Is there a gap in a qutrit chain with the moves 01 ↔ 10 and 12 ↔ 21?

Each site of an infinite chain has the states |0⟩, |1⟩, |2⟩, and H = Σhᵢ, where hᵢ acts on 2 consecutive sites as P₁ + 2P₂ + 2P₃, with orthogonal projectors on
P₁: |01⟩ − 3|10⟩
P₂: 2|12⟩ + |21⟩
P₃: |11⟩
Bound Δ, the infimum of the positive spectrum over all finite defects and domain walls between zero-energy states.

All bounds are rounded outwards (lower ones down, upper ones up). The percentage width comes from the printed bounds, as does the percentage after “at least”, which is rounded down.

The moves conserve the counts N(1) and N(2). Up to period 3, the repeating patterns on which no term acts are 0, 2, 02, 002 and 022.

Upper bounds. H maps a finite defect in such patterns only to other shapes and positions of it, and any positive level among these is at least Δ (z is the Bloch phase per step, tried at ±1). A search of hundreds of defects for low levels gave these examples:
- …000 1 000… only hops, in steps of 1. On it 10H = 10 − 3z − 3z⁻¹. At z = 1 this is 2/5.
- …0202 1 0202… and …2020 1 2020… form a closed class, which travels in steps of 2. On it 10H = [[13,8−3z⁻¹], [8−3z,17]]. At z = −1 the lowest level is (3 − √5)/2 ≤ 0.3820.
- …222 1 000… reaches more than 1000 shapes. Keeping 3, 10, 40, 200, 1000 of them, always adding the narrowest neighbour (widths up to 2, 6, 21, 101, 501), and minimizing ⟨H²⟩/⟨H⟩, which ignores zero modes, gives Δ ≤ 0.811, 0.408, 0.38106, 0.380953, 0.380953.

On 3 sites, h₁+h₂ splits the strings on which it acts into connected classes:
001 010 100: [[1,−3,0], [−3,10,−3], [0,−3,9]]/10, eigenvalues 0, 7/10, 13/10
011 101 110: [[21,−3,0], [−3,10,−3], [0,−3,29]]/10, characteristic polynomial 100x³ − 600x² + 1091x − 564, eigenvalues 0.882, 2.17, 2.95
012 021 102: [[17,8,−3], [8,4,0], [−3,0,9]]/10, characteristic polynomial x(25x² − 75x + 46), eigenvalues 0, (15 − √41)/10, (15 + √41)/10
111: 4
112 121 211: [[18,4,0], [4,10,4], [0,4,12]]/5, eigenvalues 6/5, 14/5, 4
120 201 210: [[16,0,8], [0,1,−3], [8,−3,13]]/10, characteristic polynomial x(25x² − 75x + 41), eigenvalues 0, (15 − √61)/10, (15 + √61)/10
122 212 221: [[8,4,0], [4,10,4], [0,4,2]]/5, eigenvalues 0, 6/5, 14/5

On 4 sites, h₁+h₂+h₃ has these lowest classes:
0001 0010 0100 1000: [[1,−3,0,0], [−3,10,−3,0], [0,−3,10,−3], [0,0,−3,9]]/10, characteristic polynomial x(x − 1)(50x² − 100x + 41), eigenvalues 0, (10 − 3√2)/10, 1, (10 + 3√2)/10
0120 0201 0210 1020: [[17,0,8,−3], [0,1,−3,0], [8,−3,13,0], [−3,0,0,9]]/10, characteristic polynomial x(x − 1)(25x² − 75x + 37), eigenvalues 0, (15 − √77)/10, 1, (15 + √77)/10
1200 2001 2010 2100: [[16,0,0,8], [0,1,−3,0], [0,−3,10,−3], [8,0,−3,13]]/10, characteristic polynomial x(100x³ − 400x² + 455x − 146), eigenvalues 0, 0.551, 1.15, 2.29
1220 2120 2201 2210: [[16,8,0,0], [8,20,0,8], [0,0,1,−3], [0,8,−3,13]]/10, characteristic polynomial x(25x³ − 125x² + 175x − 66), eigenvalues 0, 0.612, 1.49, 2.90

A short certificate, checked exactly, is M = {h₁,h₂} + ΣᵢΣ_P aᵢ(P) g(P) Pᵢ ≥ 0, where h = Σg(P) P:
projector | g | a₁, a₂ | g − Σa
P₁ | 1 | 7/30, 27/70 | 8/21
P₂ | 2 | 14/15, 24/35 | 8/21
P₃ | 2 | 1/2, 47/42 | 8/21
The anticommutators have total weight 1 at distance 1, as in H², and farther terms commute and have products ≥ 0. So the translates of M add up to at most H² − (8/21)H, and Δ ≥ 8/21. On each class of connected states on which a term acts, M is
001 010 100: [[81,−306,189], [−306,1156,−714], [189,−714,441]]/2100, eigenvalues 0 (×2), 0.799
011 101 110: [[1863,−490,63], [−490,300,−690], [63,−690,3463]]/700, characteristic polynomial 2450x³ − 19691x² + 36646x − 1846, eigenvalues 0.0518, 2.81, 5.17
012 021 102: [[3025,1320,−1155], [1320,576,−504], [−1155,−504,441]]/2100, eigenvalues 0 (×2), 1.92
111: 236/21
112 121 211: [[4461,1800,336], [1800,1600,1400], [336,1400,2211]]/525, eigenvalues 0.183, 4.92, 10.7
120 201 210: [[3136,−504,3080], [−504,81,−495], [3080,−495,3025]]/2100, eigenvalues 0 (×2), 2.97
122 212 221: [[784,1064,336], [1064,1444,456], [336,456,144]]/525, eigenvalues 0 (×2), 4.52

Lower bounds. Let εₘ be the least nonzero level of m consecutive terms with open ends. Terms more than 1 apart commute, so their products are ≥ 0, and ‖h‖ ≤ 2. Squaring the block and adding its translates, as Knabe did, then gives Δ ≥ (mεₘ − 2)/(m − 1). Gosset and Mozgunov's weights j(m + 1 − j) on the terms give (ε₇ − 1/6) at m = 7. More flexibly, a semidefinite program makes Σᵢⱼhᵢhⱼ/(m − |i − j|) − γΣhᵢ/m + Y⊗1 − 1⊗Y ≥ 0 on the block, where Y acts on the excited states of m − 1 terms, within each class of strings that they connect. Over all translates Y cancels and only distant products are missing, so H² ≥ γH and Δ ≥ γ.
m | largest matrix | εₘ ≥ | in the class of | Knabe | Gosset–Mozgunov | unknowns in Y | γ | seconds
2 | 3 | 7/10 | 001 | none | none | 3 | 0.380952 | 0.03
3 | 6 | 0.5510 | 1200 | none | none | – | not run | 0.01
4 | 10 | 0.4907 | 12000 | none | 0.107 | – | not run | 0.03
5 | 20 | 0.4502 | 122000 | 0.0627 | 0.179 | – | not run | 0.08
6 | 35 | 0.4293 | 1222000 | 0.115 | 0.222 | – | not run | 0.1
7 | 70 | 0.4152 | 12220000 | 0.151 | 0.248 | – | not run | 0.4

What mattered at m = 2. Each version of that inequality is limited by a worst block state (uncertified), whose products at distance 0, 1, … add up to about the best γ, in units of its energy. With Y = 0 it has 31, 69% of its energy on successive terms, whereas Y forces equal shares.
version | % of its energy in the leading parts of h | products by distance | γ
Y = 0 | P₁: 69, P₂: 31 | 1.308, −1.108 | 0.199
full | P₁: 62, P₂: 38 | 1.381, −1.000 | 0.380952

So 8/21 ≤ Δ ≤ 0.380953, a width of under 0.001% of the upper bound. The level ε₇ exceeds Δ by at least 8.9%.